Li₃H⁹⁺ as a tall trigonal pyramid: a lower bound from the local energy, built term by term

An electron moves around these fixed nuclei, with positions (x, y, z) in bohr:
  1: charge 1 at (0, 0, 0.395)
  2: charge 3 at (0.185, 0, −0.005)
  3: charge 3 at (−0.092, 0.16, −0.005)
  4: charge 3 at (−0.092, −0.16, −0.005)
E is the ground-state energy. In atomic units, without the constant repulsion between the nuclei, H = −∇²/2 + V, where V is the sum over the nuclei of −(charge)/(distance from the nucleus). Write Δ for ∇².
A variational calculation with many Gaussians gives E ≈ −25.650 (computed). The task is to prove a lower bound without a basis set.

Terms that are alike share a coefficient, and are written as sums:
  Σ is over all the nuclei
  Σ_A is over nucleus 1
  Σ_B is over nuclei 2, 3 and 4
  Σ_K is over the pairs (2, 3), (2, 4) and (3, 4), 0.32 apart
  Σ_L is over the pairs (1, 2), (1, 3) and (1, 4), 0.44 apart
  Σ_T is over the triple (2, 3, 4)
  Σ_U is over the triples (1, 2, 3), (1, 2, 4) and (1, 3, 4)
Inside a sum, a, b and d are the electron's distances from the first, second and third nucleus. So |∇a| = 1 and Δa = 2/a, and c = ∇a·∇b is the cosine of the angle between the directions to the two nuclei. Also r² = x² + y² + z².

The local energy of φ = exp(−S) is
  W = Hφ/φ = V + ΔS/2 − |∇S|²/2.
For any state ψ, integration by parts gives ⟨ψ|H − W|ψ⟩ = ∫|∇ψ − ψ∇φ/φ|²/2 ≥ 0, so E ≥ inf W (Barta's inequality). Here S must be finite inside the region. It may have cusps, but no kink across a surface, which would add a delta function to W. W is concave in the coefficients of S, so optimizing them is a convex problem with one constraint for each configuration, and only a few constraints are active. Adding a multiple of f to S changes W at the rate Δf/2 − ∇S·∇f. It can raise the best bound by at most its coefficient times the sum of these rates, weighted by the active constraints' Lagrange multipliers. Limits are for ε → 0⁺. Where W diverges, the constraint is that its leading coefficient is not negative, and the rates are those of that coefficient. The rates use the printed coefficients. Multipliers and optimized values are only computed. The multipliers add up to 1, apart from those where W diverges, and negligible ones are left out. “Proved” means that W ≥ the bound was verified for all configurations by interval arithmetic on boxes, with 1/r as a coordinate far away, and with each pole bounded through its coefficient. Proved bounds are rounded down, and the gaps and their percentages come from the bounds and E as printed.

Start with S = α Σ_A(a) + β Σ_B(a), a product of orbitals on all the nuclei. W's poles at the nuclei must not be negative, so α ≥ 1 and β ≥ 3. But far away all the ∇a are parallel, so |∇S|² tends to at least 100, and the best bound is only −50. S needs each cusp only near its own nucleus.

Each new term comes from a scan of simple ones, with additive constants sized from the variational calculation. Every candidate in turn is added, with all the coefficients roughly optimized, and one is picked by how close its bound comes to the computed E, with a penalty for a long formula. The other candidates shown are sampled afterwards, favouring those that gain, but leaving out any that beat it or nearly tie. Pairs of the candidates shown are tried too, though some may be skipped. A pair is kept only if it looks clearly better than those tried that include the term picked and have no tiny coefficient. The search also tries dropping a term that it added earlier, or changing any additive constant in it. These tries are reported only when they are adopted.

Round 1. About 170 candidates are tried for a term γf, including these:
  f = Σ_T(ln(a² + b² + d²)).
  f = ln(0.2 Σ_A(exp(−4a)) + Σ_B(exp(−4a))).
  f = Σ_A(√(0.2 + a²)), Δf = Σ_A(3/√(0.2 + a²) − a²/((0.2 + a²)√(0.2 + a²))).
  f = ln(Σ(exp(−4a))), for which, with m for the sum, ∇m = Σ((−4 exp(−4a))∇a), Δm = Σ((16 − 8/a) exp(−4a)) and Δf = Δm/m − |∇m|²/m².
  f = Σ_K(ln(a² + b²)), Δf = Σ_K(12/(a² + b²) − 4a²/(a² + b²)² − 4b²/(a² + b²)² − 8abc/(a² + b²)²).
With all the coefficients optimized again:
  f | best γ | bound
  Σ_T(ln(a² + b² + d²)) | no gain (meaning under about 1% of what is left to gain)
  ln(0.2 Σ_A(exp(−4a)) + Σ_B(exp(−4a))) | −0.93 | −26.4
  Σ_A(√(0.2 + a²)) | −0.70 | −45.5
  ln(Σ(exp(−4a))) | −1.1 | −27.1
  Σ_K(ln(a² + b²)) | no gain
Keep ln(0.2 Σ_A(exp(−4a)) + Σ_B(exp(−4a))), so that S = α Σ_A(a) + β Σ_B(a) + γ ln(0.2 Σ_A(exp(−4a)) + Σ_B(exp(−4a))).
With γ = −0.92, β = 0.81 and α = 0.17, E ≥ −26.42 is proved, which leaves a gap of 0.77 to the computed E.
At the optimum, the active constraints are:
  (1) (0, 0, −0.2), 0.27 from nuclei 2, 3 and 4: multiplier 0.4
  (2) (0.07, 0.12, 0.19), 0.25 from nucleus 1: multiplier 0.31
  (3) (0.283, 0, −0.024), 0.10 from nucleus 2: multiplier 0.29

Round 2. About 150 candidates are tried for a term δf, including these:
  f = Σ_L(ln(a + b)), Δf = Σ_L(2/(a(a + b)) + 2/(b(a + b)) − 2(1 + c)/(a + b)²).
  f = Σ_K(ln(a + b)), Δf = Σ_K(2/(a(a + b)) + 2/(b(a + b)) − 2(1 + c)/(a + b)²).
  f = Σ_K(1/(a + b)), Δf = Σ_K(−2/(a(a + b)²) − 2/(b(a + b)²) + 4(1 + c)/(a + b)³).
  f = ln(30 Σ_A(exp(−4a)) + Σ_B(exp(−4a))).
With all the coefficients optimized again:
  f | rates at (1), (2), (3) | weighted sum | best δ | bound
  Σ_L(ln(a + b)) | −16, 26, −16 | −3.0 | no gain
  Σ_K(ln(a + b)) | −9.3, −12, −20 | −13 | −0.043 | −25.95
  Σ_K(1/(a + b)) | 42, 40, 65 | 48 | 0.0099 | −25.99
  ln(30 Σ_A(exp(−4a)) + Σ_B(exp(−4a))) | 9.34, −19.6, 6.29 | −0.52 | −0.039 | −26.38
Keep Σ_K(ln(a + b)), so that S = α Σ_A(a) + β Σ_B(a) + γ ln(0.2 Σ_A(exp(−4a)) + Σ_B(exp(−4a))) + δ Σ_K(ln(a + b)).
With δ = −0.04, γ = −0.92, β = 0.966 and α = 0.17, E ≥ −25.97 is proved, which leaves a gap of 0.32.
At the optimum, the active constraints are:
  (1) (0.326, 0, −0.015), 0.14 from nucleus 2: multiplier 0.5
  (2) (0, 0, −0.01), 0.18 from nuclei 3 and 4: multiplier 0.27
  (3) (0.12, 0.21, 0.24), 0.29 from nucleus 1: multiplier 0.23

Round 3. About 150 candidates are tried for a term ηf, including these:
  f = ln(30 Σ_A(exp(−3a)) + Σ_B(exp(−3a))).
  f = Σ_K(1/(0.2 + ab)), Δf = Σ_K(−2a/(b(0.2 + ab)²) − 2b/(a(0.2 + ab)²) − 2c/(0.2 + ab)² + 2a²/(0.2 + ab)³ + 2b²/(0.2 + ab)³ + 4abc/(0.2 + ab)³).
  f = Σ_L(b/(1 + a)), Δf = Σ_L(2/(b(1 + a)) − 2b/(a(1 + a)²) − 2c/(1 + a)² + 2b/(1 + a)³).
  f = z/(0.05 + r²)², Δf = 24r²z/(0.05 + r²)⁴ − 20z/(0.05 + r²)³.
  f = Σ_B(ln(0.2 + a²)), Δf = Σ_B(6/(0.2 + a²) − 4a²/(0.2 + a²)²).
  f = Σ_K(ln(0.2 + ab)), Δf = Σ_K(2a/(b(0.2 + ab)) + 2b/(a(0.2 + ab)) + 2c/(0.2 + ab) − a²/(0.2 + ab)² − b²/(0.2 + ab)² − 2abc/(0.2 + ab)²).
  f = Σ_K((a − b)⁴), Δf = Σ_K(8(a − b)³/a − 8(a − b)³/b + 24(1 − c)(a − b)²).
With all the coefficients optimized again:
  f | rates at (1), (2), (3) | weighted sum | best η | bound
  ln(30 Σ_A(exp(−3a)) + Σ_B(exp(−3a))) | 6.6, −6.5, −5.6 | 0.26 | 0.062 | −25.944
  Σ_K(1/(0.2 + ab)) | 37, −74, 56 | 11 | 0.0078 | −25.884
  Σ_L(b/(1 + a)) | −3.39, 11.1, −6.08 | −0.096 | no gain
  z/(0.05 + r²)² | −3.7, 960, 160 | 290 | no gain
  Σ_B(ln(0.2 + a²)) | −10.5, 34.6, −11.5 | 1.4 | 0.032 | −25.915
  Σ_K(ln(0.2 + ab)) | −6.2, 18, −13 | −1.2 | −0.049 | −25.905
  Σ_K((a − b)⁴) | −0.87, 0.0000068, 0.093 | −0.41 | −0.29 | −25.845
Keep Σ_K((a − b)⁴), so that S = α Σ_A(a) + β Σ_B(a) + γ ln(0.2 Σ_A(exp(−4a)) + Σ_B(exp(−4a))) + δ Σ_K(ln(a + b)) + η Σ_K((a − b)⁴).
With η = −0.3, δ = −0.044, γ = −0.87, β = 1.033 and α = 0.18, E ≥ −25.848 is proved, which leaves a gap of 0.20.
At the optimum, the active constraints are:
  (1) (0.12, 0.21, 0.23), 0.29 from nucleus 1: multiplier 0.4
  (2) (0.287, 0, −0.096), 0.14 from nucleus 2: multiplier 0.38
  (3) (0.08, 0, −0.02), 0.11 from nucleus 2: multiplier 0.22

Round 4. About 140 candidates are tried for a term ζf, including these:
  f = Σ_L(1/(0.05 + ab)), Δf = Σ_L(−2a/(b(0.05 + ab)²) − 2b/(a(0.05 + ab)²) − 2c/(0.05 + ab)² + 2a²/(0.05 + ab)³ + 2b²/(0.05 + ab)³ + 4abc/(0.05 + ab)³).
  f = Σ_K(1/(0.2 + ab)).
  f = ln(Σ(exp(−3a))), for which, with m for the sum, ∇m = Σ((−3 exp(−3a))∇a), Δm = Σ((9 − 6/a) exp(−3a)) and Δf = Δm/m − |∇m|²/m².
  f = Σ_L(b/(1 + a)).
With all the coefficients optimized again:
  f | rates at (1), (2), (3) | weighted sum | best ζ | bound
  Σ_L(1/(0.05 + ab)) | 130, 270, −280 | 93 | 0.00031 | −25.825
  Σ_K(1/(0.2 + ab)) | 54, 25, −95 | 10 | 0.011 | −25.781
  ln(Σ(exp(−3a))) | 3.84, 3.15, −12.8 | −0.083 | no gain
  Σ_L(b/(1 + a)) | −5.8, −2.0, 12 | −0.44 | −0.10 | −25.824
Keep Σ_K(1/(0.2 + ab)), so that S = α Σ_A(a) + β Σ_B(a) + γ ln(0.2 Σ_A(exp(−4a)) + Σ_B(exp(−4a))) + δ Σ_K(ln(a + b)) + η Σ_K((a − b)⁴) + ζ Σ_K(1/(0.2 + ab)).
With ζ = 0.011, η = −0.3, δ = −0.042, γ = −0.928, β = 1.031 and α = 0.17, E ≥ −25.784 is proved, which leaves a gap of 0.13.
At the optimum, the active constraints are:
  (1) (0.12, 0.22, 0.22), 0.31 from nuclei 1 and 3: multiplier 0.41
  (2) (0.214, 0, −0.089), 0.089 from nucleus 2: multiplier 0.27
  (3) (0.04, 0.07, −0.04), 0.16 from nuclei 2 and 3: multiplier 0.2
  (4) (0.19, 0.34, 0.39), 0.39 from nucleus 1: multiplier 0.12

Round 5. About 130 candidates are tried for a term κf, including these:
  f = Σ_U(abd/(a + b + d)³).
  f = Σ_L(ln(a + b)).
  f = z/(0.2 + r²)², Δf = 24r²z/(0.2 + r²)⁴ − 20z/(0.2 + r²)³.
  f = Σ_B(ln(0.1 + a)), Δf = Σ_B(2/(a(0.1 + a)) − 1/(0.1 + a)²).
  f = Σ_L((a − b)⁴), Δf = Σ_L(8(a − b)³/a − 8(a − b)³/b + 24(1 − c)(a − b)²).
With all the coefficients optimized again:
  f | rates at (1), (2), (3), (4) | weighted sum | best κ | bound
  Σ_U(abd/(a + b + d)³) | −0.51, 0.75, −0.32, −0.13 | −0.086 | no gain
  Σ_L(ln(a + b)) | −6.4, −13, 17, −24 | −5.6 | −0.0085 | −25.743
  z/(0.2 + r²)² | −27, 74, 71, 16 | 25 | 0.0017 | −25.761
  Σ_B(ln(0.1 + a)) | −18.8, 10.4, 32.6, −21.6 | −0.97 | −0.0020 | −25.780
  Σ_L((a − b)⁴) | 0.092, −3.0, 0.81, 0.022 | −0.61 | −0.063 | −25.751
Keep Σ_L(ln(a + b)), so that S = α Σ_A(a) + β Σ_B(a) + γ ln(0.2 Σ_A(exp(−4a)) + Σ_B(exp(−4a))) + δ Σ_K(ln(a + b)) + η Σ_K((a − b)⁴) + ζ Σ_K(1/(0.2 + ab)) + κ Σ_L(ln(a + b)).
With κ = −0.009, ζ = 0.007, η = −0.31, δ = −0.0435, γ = −0.9032, β = 1.053 and α = 0.212, E ≥ −25.746 is proved, which leaves a gap of 0.096.
At the optimum, the active constraints are:
  (1) (0.239, 0, −0.106), 0.11 from nucleus 2: multiplier 0.39
  (2) (0.19, 0.33, 0.31), 0.39 from nucleus 1: multiplier 0.29
  (3) (0, 0, 0.18), 0.22 from nucleus 1: multiplier 0.15
  (4) (0.08, 0, −0.01), 0.11 from nucleus 2: multiplier 0.1
  (5) (0.04, 0.06, 0), 0.16 from nucleus 2: multiplier 0.07

Round 6. About 130 candidates are tried for a term νf, including these:
  f = (x³ − 3xy²)/(0.2 + r²)³, Δf = −54x³/(0.2 + r²)⁴ + 162xy²/(0.2 + r²)⁴ + 48r²x³/(0.2 + r²)⁵ − 144r²xy²/(0.2 + r²)⁵.
  f = Σ_T(ln(a² + b² + d²)).
  f = Σ_U(abd/(a + b + d)²).
  f = Σ_L((a − b)⁴).
With all the coefficients optimized again:
  f | rates at (1), (2), (3), (4), (5) | weighted sum | best ν | bound
  (x³ − 3xy²)/(0.2 + r²)³ | −70, 18, 0, −7.9, 7.5 | −22 | −0.00062 | −25.732
  Σ_T(ln(a² + b² + d²)) | −10, −17, 9.3, 65, 65 | 3.6 | 0.0037 | −25.737
  Σ_U(abd/(a + b + d)²) | 0.21, −1.1, −0.40, 1.4, 0.57 | −0.12 | −0.041 | −25.740
  Σ_L((a − b)⁴) | −2.1, 0.036, 0.12, 0.93, 1.2 | −0.61 | −0.068 | −25.712
Keep Σ_L((a − b)⁴), so that S = α Σ_A(a) + β Σ_B(a) + γ ln(0.2 Σ_A(exp(−4a)) + Σ_B(exp(−4a))) + δ Σ_K(ln(a + b)) + η Σ_K((a − b)⁴) + ζ Σ_K(1/(0.2 + ab)) + κ Σ_L(ln(a + b)) + ν Σ_L((a − b)⁴).
With ν = −0.068, κ = −0.0108, ζ = 0.008, η = −0.35, δ = −0.0405, γ = −0.895, β = 1.0603 and α = 0.23, E ≥ −25.714 is proved, which leaves a gap of 0.064.

In all, S = 0.23 Σ_A(a) + 1.0603 Σ_B(a) − 0.895 ln(0.2 Σ_A(exp(−4a)) + Σ_B(exp(−4a))) − 0.0405 Σ_K(ln(a + b)) − 0.35 Σ_K((a − b)⁴) + 0.008 Σ_K(1/(0.2 + ab)) − 0.0108 Σ_L(ln(a + b)) − 0.068 Σ_L((a − b)⁴)
gives E ≥ −25.714. The gap is 0.25% of the binding energy, −E.